Sturmian bounds for H₈⁷⁺ as an uneven chain

Nuclei 1–8, each of charge 1, are fixed on the z axis at 0, 0.6, 1.5, 2.1, 3, 3.6, 4.5 and 5.1. An electron in ℝ³, at distances r₁, …, r₈ from them, has H = −½Δ − 1/r₁ − … − 1/r₈ in atomic units. We enclose its ground energy E.

Bounds are rounded outwards (lower ones down, upper ones up), and the ratios Mv/v up for E's lower bound and down for its upper one. Gaps and percentages of −E come from the printed bounds.

The point group D∞h makes the sites within {1,8}, {2,7}, {3,6} and {4,5} equivalent. The table gives the distances Rᵢⱼ, the potential of the other charges Zⱼ, and ⟨H⟩ (rounded up) in each nucleus's own 1s orbital. Distances, overlaps and matrices are shown rounded, but used unrounded.
site | to 1 | to 2 | to 3 | to 4 | to 5 | to 6 | to 7 | to 8 | Σ Zⱼ/Rᵢⱼ | 1s energy
1 | 0 | 0.6 | 1.5 | 2.1 | 3 | 3.6 | 4.5 | 5.1 | 3.84 | −3.42
2 | 0.6 | 0 | 0.9 | 1.5 | 2.4 | 3 | 3.9 | 4.5 | 4.67 | −3.92
3 | 1.5 | 0.9 | 0 | 0.6 | 1.5 | 2.1 | 3 | 3.6 | 5.20 | −4.35
4 | 2.1 | 1.5 | 0.6 | 0 | 0.9 | 1.5 | 2.4 | 3 | 5.34 | −4.48
Site 4 gives E ≤ −4.48, and merging all 8 units of charge gives E ≥ −32.

In the inner product of −½Δ + k²/2, k/rᵢ = Σₙ Pᵢₙ/n, where Pᵢₙ projects on the n² Sturmians of shell n about site i (hydrogen orbitals, all with exponent k). So H ≥ −k²/2 exactly when K = Σ ZᵢPᵢₙ/n is at most k (Birman–Schwinger). Past shell N, replacing 1/n by 1/(N+1) raises K and gives a lower bound on E, while replacing it by 0 gives an upper bound. As Σₙ Pᵢₙ = 1, either leaves a finite matrix.

For N = 1, K ≤ 4 + ½Σ ZᵢPᵢ₁, and that sum's nonzero eigenvalues are those of Mᵢⱼ = S(Rᵢⱼ)Zⱼ, with the overlap S(R) = (1+kR)e^(−kR). For a positive v, the top one lies between the least and greatest (Mv)ᵢ/vᵢ (Collatz–Wielandt). At k = 4.7, S(0.6) = 0.228, S(0.9) = 0.076, S(1.5) = 0.0070, S(2.1) = 0.00056 and the rest are under 0.0005. Here are M, with its columns summed over equivalent sites, and a v:
M | 1,8 | 2,7 | 3,6 | 4,5 | v | Mv/v
1 | 1.000 | 0.228 | 0.007 | 0.001 | 1 | 1.236
2 | 0.228 | 1.000 | 0.076 | 0.007 | 1 | 1.311
3 | 0.007 | 0.076 | 1.001 | 0.235 | 1 | 1.319
4 | 0.001 | 0.007 | 0.235 | 1.076 | 1 | 1.319
So K ≤ 4 + 1.319/2 ≤ 4.7, and E ≥ −11.045.
For the upper bound, K ≥ Σ ZᵢPᵢ₁. At k = 2.2, S(0.6) = 0.620, S(0.9) = 0.411, S(1.5) = 0.159, S(2.1) = 0.055, S(2.4) = 0.032, S(3) = 0.010, S(3.6) = 0.0032, S(3.9) = 0.0018, S(4.5) = 0.00055 and the rest are under 0.0005. Here are M, with its columns summed over equivalent sites, and a v:
M | 1,8 | 2,7 | 3,6 | 4,5 | v | Mv/v
1 | 1.000 | 0.620 | 0.162 | 0.066 | 2 | 2.385
2 | 0.620 | 1.002 | 0.422 | 0.191 | 3 | 2.231
3 | 0.162 | 0.422 | 1.055 | 0.778 | 4 | 2.230
4 | 0.066 | 0.191 | 0.778 | 1.411 | 4 | 2.365
So K reaches 2.230 ≥ 2.2, and E ≤ −2.42.

More shells, with k tuned, give these bounds in interval arithmetic. Only functions invariant under D∞h are needed, as the ground state is positive.
N | functions | tail 8/(N+1) | lower | upper | gap/(−E) | time
1 | 4 | 4 | −10.9 | −2.5 | 156% | 40 ms
2 | 12 | 8/3 | −7.09 | −3.41 | 68% | 30 ms
3 | 24 | 2 | −6.06 | −4.18 | 35% | 30 ms
4 | 40 | 8/5 | −5.67 | −4.65 | 19% | 30 ms
6 | 84 | 8/7 | −5.46 | −5.18 | 5.2% | 40 ms
8 | 144 | 8/9 | −5.413 | −5.331 | 1.5% | 50 ms
12 | 312 | 8/13 | −5.398 | −5.381 | 0.32% | 0.1 s
16 | 544 | 8/17 | −5.3947 | −5.3885 | 0.12% | 0.3 s
20 | 840 | 8/21 | −5.3938 | −5.3907 | 0.058% | 0.7 s
From N = 12 to 20 the gap falls like N^−3.3. The upper bound passes site 4's −4.48 by N = 4. An uncertified Ritz calculation in 380 Gaussians gives −5.3926.

A cut only misprices the weight beyond it. Here, uncertified, are the N = 20 trial state's weights ⟨Pᵢₙ⟩ in percent, the Gaussians' ⟨1/rᵢ⟩ = −∂E/∂Zᵢ, and the same derivative of the N = 2 lower bound.
site | n=1 | 2 | 3 | 4 | 5 | 6 | 7 | n>7 | ⟨1/rᵢ⟩ | at N=2
1 | 1.1 | 4.0 | 9.8 | 16.9 | 20.5 | 17.4 | 11.9 | 18.4 | 0.444 | 1.13
2 | 5.0 | 10.9 | 19.7 | 21.1 | 16.9 | 11.3 | 6.6 | 8.5 | 0.616 | 1.26
3 | 25.0 | 25.8 | 21.1 | 12.8 | 8.6 | 3.0 | 1.6 | 2.1 | 1.06 | 1.62
4 | 39.0 | 29.7 | 19.8 | 6.0 | 3.6 | 0.4 | 0.7 | 0.8 | 1.32 | 1.73
So ⟨−½Δ⟩ ≈ −5.393 + 2×0.444 + 2×0.616 + 2×1.06 + 2×1.32 ≈ 1.5. Cutting only some sites from 20 shells to 2 drops the lower bound from −5.394 to −6.038 for {1,8} (12% of −E), −5.819 for {2,7} (7.9%), −5.564 for {3,6} (3.2%) and −5.469 for {4,5} (1.4%).

Taking one nucleus away, with the others fixed, releases its repulsion less the rise in E:
removed | N | new E | repulsion lost | net energy released
1 | 16 | [−4.9992, −4.9948] | [3.8389, 3.8390] | [3.4399, 3.4475]
2 | 16 | [−4.8971, −4.8917] | [4.6730, 4.6731] | [4.1709, 4.1795]
3 | 16 | [−4.6628, −4.6558] | [5.1984, 5.1985] | [4.460, 4.471]
4 | 16 | [−4.4398, −4.4316] | [5.3373, 5.3374] | [4.375, 4.387]
Losing nucleus 3 provably releases most among these.